Rydberg blockade on a pair of butterflies sharing a wing tip, at detuning Δ = 1

Among 7 atoms, the blockaded pairs are 1–2, 1–3, 1–4, 2–3, 2–4, 4–5, 4–6, 5–6, 5–7, 6–7. No such pair may be doubly excited. In units of half the Rabi frequency, H = −Σ σˣᵢ − Δk on the allowed configurations, where k counts excited atoms and Δ = 1. Bound the lowest energy E₀.

Bounds, including those on Hψ/ψ, ⟨k⟩ and the cliques' levels, are rounded outwards (lower ones down, upper ones up). Widths come from the printed bounds.

Keeping the blockade only inside the cliques {1,2,3}, {4,5,6}, {7} enlarges the space, which can only lower the energy. Each clique is then a superatom whose drive grows as √size, with lowest level −(1 + √(1 + 4×3))/2 > −2.303 and −(1 + √(1 + 4×1))/2 > −1.619, so E₀ ≥ −2×2.303 − 1.619 = −6.225.

Off-diagonal elements are ≤ 0, so E₀ ≥ min Hψ/ψ for any ψ > 0 (Barta). The N(k) configurations with k excitations leave at most F(k) atoms free to be excited. Take ψ = 0.9ᵏ. Then Hψ/ψ (last column) is lowest for an excited set that leaves the most free:
k | N | such a set | its free atoms | F | −k/0.9 − k − 0.9F ≥
0 | 1 | {} | {1…7} | 7 | −6.3
1 | 7 | {3} | {4,5,6,7} | 4 | −5.72
2 | 11 | {3,4} | {7} | 1 | −5.13
3 | 1 | {3,4,7} | {} | 0 | −6.34
So this ψ gives E₀ ≥ −6.34. From above, ψ = 0.75ᵏ weights the rows by N×0.5625ᵏ ≈ 1, 3.94, 3.48, 0.178. The unrounded weights give ⟨k⟩ ≥ 1.329, so E₀ ≤ −(1 + 2/0.75)⟨k⟩ ≤ −4.87.

Now let ψ be any function of k. Barta gives E₀ ≥ −5.58 if every ratio r(k) = ψ(k+1)/ψ(k) has F(k)r(k) ≤ 5.58 − k − k/r(k−1). Rounding each down:
  r(0) = 5.58/7 → 0.797
  r(1) = (5.58 − 1 − 1/0.797)/4 → 0.831
  r(2) = (5.58 − 2 − 2/0.831)/1 → 1.173
and finally 5.58 − 3 − 3/1.173 ≈ 0.022 ≥ 0. This is a tridiagonal eigenproblem with squared off-diagonals (k+1)F(k) = 7, 8, 3. Rayleigh's upper bound replaces F(k) by its mean (k+1)N(k+1)/N(k), giving 7, 2²×11/7 ≈ 6.29, 3²×1/11 ≈ 0.818.

Or each excited atom brings its own factor:
atoms | neighbours | factor | true occupation ≈
3, 7 | 3: {1,2} | 1.14 | 0.54
1, 2, 5, 6 | 1: {2,3,4} | 0.55 | 0.06
4 | 4: {1,2,5,6} | 1.14 | 0.44
Of the 20 configurations, none is worse than the first of these three:
  {1,5} excited, none free: −2 − 2/0.55 ≥ −5.637
  {3,4,7} excited, none free: −3 − 3/1.14 ≥ −5.632
  none excited, all free: −4×0.55 − 3×1.14 ≥ −5.620
So E₀ ≥ −5.637, against −6.34 with one factor.

Barta's and Rayleigh's bounds, each optimized separately, with parameters counted after symmetry and widths relative to the 2.1048 that driving provably gains below −3:
  ψ(k), from the two tridiagonal eigenvalues (3 parameters): [−5.5751, −4.9292], 31%
  a factor per excited atom (3 parameters): [−5.6286, −5.0678], 27%
  × a function of k (5 parameters): [−5.2790, −5.0876], 9.1%
  × a factor per free atom (7 parameters): [−5.1493, −5.1022], 2.2%
  eigenvector (all 20 configurations): [−5.1049, −5.1048]

Eigenvectors also give E₀ ≥ −4.6956 at Δ = 0.75 and −5.5742 at 1.25. By concavity in Δ, the ground state's ⟨k⟩ lies between 4(5.1048 − 4.6956) = 1.6368 and 4(5.5742 − 5.1048) = 1.8776.